Casimir bounds for Ni₅Cr₃ as an 8-site fragment of the triangular lattice

Sites 1, 4, 6 are Cr³⁺ (s = 3/2); sites 2, 3, 5, 7, 8 are Ni²⁺ (s = 1). H = Σ J Sᵢ·Sⱼ over 11 bonds (model values, cm⁻¹):
J = 20 on 1–2, 1–3, 2–4, 3–4, 4–5, 5–6, 6–7, 6–8
J = 16 on 4–6
J = 10 on 2–3, 5–8
Bound E₀, the lowest of its 15,552 energies, by splitting H into solvable pieces.

Bounds are rounded outwards (lower ones down, upper ones up). Gaps, the slack and its shares come from the printed numbers.

If H is a sum of pieces, E₀ is at least the sum of their lowest eigenvalues. S(A) sums the spins on the sites A, so S(A)² = Σ s(s+1) + 2Σ Sᵢ·Sⱼ. Two such spins of sizes a and b, coupled to c (written a ⊗ b → c), have S(A)·S(B) = [c(c+1) − a(a+1) − b(b+1)]/2. Images are under (2 3).

Minimizing each bond, E₀ ≥ −8×20×1×(3/2 + 1) − 2×10×1×(1 + 1) − 16×(3/2)×(3/2 + 1) = −500. That would need S₄·S(2,3,5,6) = −3×2.5 − 3.75 = −11.25, below its minimum −8.25.

A star is a site with some of its neighbours. A linear program shares the couplings among stars:
  16 S₆·S(4,5,7,8) ≥ −16×(3/2)×(9/2 + 1) = −132
  5 S₂·S(1,3,4) ≥ −5×1×(4 + 1) = −25; likewise S₃·S(1,2,4)
  10 S₄·S(2,3,5) ≥ −10×(3/2)×(3 + 1) = −60
  4 S₆·S(5,7,8) ≥ −4×(3/2)×(3 + 1) = −24
  10 S₁·S(2,3) ≥ −10×(3/2)×(2 + 1) = −45
  5 S₂·S(1,4) ≥ −5×1×(3 + 1) = −20; likewise S₃·S(1,4)
  10 S₅·S(4,8) ≥ −10×1×(5/2 + 1) = −35
Pairs in several pieces get their full J: 10 + 2×5 = 20 on 1–2, 2–4; 2×5 = 10 on 2–3; 2×10 = 20 on 4–5; 16 + 4 = 20 on 5–6, 6–7, 6–8 (and pairs equivalent by symmetry). So E₀ ≥ −132 − 2×25 − 60 − 24 − 45 − 2×20 − 35 = −386. No weights do better: ⟨Sᵢ·Sⱼ⟩ = −2.25 on 1–2, 1–3, 4–6; −1 on 2–3, 5–8; −1.75 on 2–4, 3–4; −2.5 on 4–5, 6–8; −1.5 on 5–6; −2 on 6–7 obeys all such inequalities at this energy. But it makes S(1,2,3)² = 7.75 + 2×(−2×2.25 − 1) = −3.25, below its minimum 0.75.

Adding triangles:
  10 S₄·S(2,3,5) ≥ −10×(3/2)×(3 + 1) = −60
  6 S₆·S(4,7,8) ≥ −6×(3/2)×(7/2 + 1) = −40.5
  5 S(1,2,3)² ≥ 5×(1/2)×(3/2) = 3.75
  10 S₂·S(1,4) ≥ −10×1×(3 + 1) = −40; likewise S₃·S(1,4)
  5 S(4,5,6)² ≥ 0
  5 S(5,6,8)² ≥ 5×(1/2)×(3/2) = 3.75
  4 S₆·S(7,8) ≥ −4×(3/2)×(2 + 1) = −18
  10 S₆·S₇ ≥ −10×1×(3/2 + 1) = −25
Pairs in several pieces get their full J: 2×10 = 20 on 1–2, 2–4, 4–5, 5–6; 10 + 6 = 16 on 4–6; 10 + 6 + 4 = 20 on 6–7, 6–8 (and pairs equivalent by symmetry). Subtract the squares' s(s+1) terms, 20×3.75 + 25×2 = 125. So E₀ ≥ −60 − 40.5 + 3.75 − 2×40 + 3.75 − 18 − 25 − 125 = −341. Bicliques such as S(1,4)·S(2,3) gain nothing.

S(A)², S(B)² and S(A)·S(B) commute, so mixed pieces are solvable too, bonded or not:
  5 S(5,6)·S(4,7,8) + (9/2) S(5,6)² + (43/40) S(4,7,8)² is least at 3/2 ⊗ 5/2 → 1: 5×(−21/4) + (9/2)×(15/4) + (43/40)×(35/4) = 1/32
  11 S₆·S(4,5,7,8) + (5/2) S(4,5,7,8)² is least at 3/2 ⊗ 5/2 → 1: 11×(−21/4) + (5/2)×(35/4) = −287/8
  20 S(1,4)·S(2,3) + 5 S(2,3)² is least at 3 ⊗ 2 → 1: 20×(−8) + 5×6 = −130
  4 S₆·S(7,8) ≥ −4×(3/2)×(2 + 1) = −18
  −10 S₇·S(4,5) + 5 S(4,5)² is least at 1 ⊗ 1/2 → 3/2: −10×(1/2) + 5×(3/4) = −5/4
  −(143/20) S₈·S(4,7) + (57/40) S(4,7)² is least at 1 ⊗ 5/2 → 7/2: −(143/20)×(5/2) + (57/40)×(35/4) = −173/32
Pairs in several pieces get their full J: 10 + 2×5 = 20 on 4–5; 11 + 5 = 16 on 4–6; 5 + 57/20 + 43/20 − 10 = 0 on 4–7; 5 + 43/20 − 143/20 = 0 on 4–8, 7–8; 11 + 9 = 20 on 5–6; 2×5 − 10 = 0 on 5–7; 2×5 = 10 on 5–8; 11 + 5 + 4 = 20 on 6–7, 6–8. Subtract the squares' s(s+1) terms, (1223/40)×2 + (29/2)×(15/4) = 4621/40. So E₀ ≥ 1/32 − 287/8 − 130 − 18 − 5/4 − 173/32 − 4621/40 = −12241/40.

Any state's mean energy bounds E₀ from above. A collinear state with 2, 3, 5, 6 down frustrates 2–3, 5–6 and gives −36 − 7×30 − 10 + 10 + 30 = −216. In a coupled state Sᵢ acts as gᵢS(A) (projection theorem), with g = 1 at first. Joining A to B adds the energy K times the product S(A)·S(B), where K = Σ J gᵢgⱼ over the bonds between them:
  Align S(1,4) to 3: g = 1/2.
  Align S(2,3) to 2: g = 1/2, inner bonds 10×1 = 10.
  Align S(7,8) to 2: g = 1/2.
  S(1,4) with S(2,3), 3 ⊗ 2 → 1: product (2 − 12 − 6)/2 = −8, K = 4×20×(1/2)×(1/2) = 20, energy −160; g scales by (12 − 8)/2 = 2 and −1.
  S(1,2,3,4) with S₅, 1 ⊗ 1 → 1: product (2 − 2 − 2)/2 = −1, K = 20, energy −20; g scales by 1/2 and 1/2.
  S(1…5) with S(7,8), 1 ⊗ 2 → 3: product (12 − 2 − 6)/2 = 2, K = 10×(1/2)×(1/2) = 2.5, energy 5; g scales by (2 + 2)/12 = 1/3 and 2/3.
  S(1…5,7,8) with S₆, 3 ⊗ 3/2 → 3/2: product (3.75 − 12 − 3.75)/2 = −6, K = 16×(1/6) + 20×(1/6) + 2×20×(1/3) = 58/3, energy −116.
So E₀ ≤ 10 − 160 − 20 + 5 − 116 = −281, with S = 3/2.

method | certified E₀ | relative gap to −292.06
11 bonds | ≥ −500.00 | 71%
+ 36 stars | ≥ −386.00 | 32%
+ 4 triangles | ≥ −341.00 | 17%
+ 2 bicliques | ≥ −341.00 | 17%
6 pieces as above | ≥ −306.03 | 4.8%
SDP, ⟨O†O⟩ ≥ 0 for O linear in the spins (22 moments, <0.1 s) | ≥ −393.83 | 35%
SDP, O quadratic (296 moments, 0.2 s) | ≥ −294.75 | 0.92%
collinear | ≤ −216.00 | 26%
coupled | ≤ −281.00 | 3.8%
diagonalization (blocks ≤ 499, 0.2 s) | −292.07 to −292.06 | 0

Uncertified ⟨Sᵢ·Sⱼ⟩, averaged over images, in the ground state (coupled state in brackets): −2.10 (−2.00) on 1–2, 1.00 (1.00) on 2–3, −1.78 (−2.00) on 2–4, −2.12 (−1.00) on 4–5, −1.59 (−1.00) on 4–6, 0.78 (−1.00) on 5–6, −0.89 (0.50) on 5–8, −2.26 (−2.00) on 6–7, −2.05 (−2.00) on 6–8. The last split's slack, −292.06 + 306.025 = 13.965, divides among its pieces by how far their means in that state (from unrounded correlations) exceed their minima:
piece | mean | minimum | share with images
20 S(1,4)·S(2,3) + 5 S(2,3)² | −125.1 | −130 | 35%
−10 S₇·S(4,5) + 5 S(4,5)² | 2.94 | −1.25 | 30%
11 S₆·S(4,5,7,8) + 2.5 S(4,5,7,8)² | −34.04 | −35.875 | 13%
5 S(5,6)·S(4,7,8) + 4.5 S(5,6)² + 1.075 S(4,7,8)² | 1.3 | 1/32 | 9%
−7.15 S₈·S(4,7) + 1.425 S(4,7)² | −4.43 | −173/32 | 7%
4 S₆·S(7,8) | −17.21 | −18 | 6%

Diagonalization finds S = 1/2 for the ground state, not the coupled state's 3/2. It puts other total spins, led by 3/2, above −288.61, so at least 3.45 cm⁻¹ higher.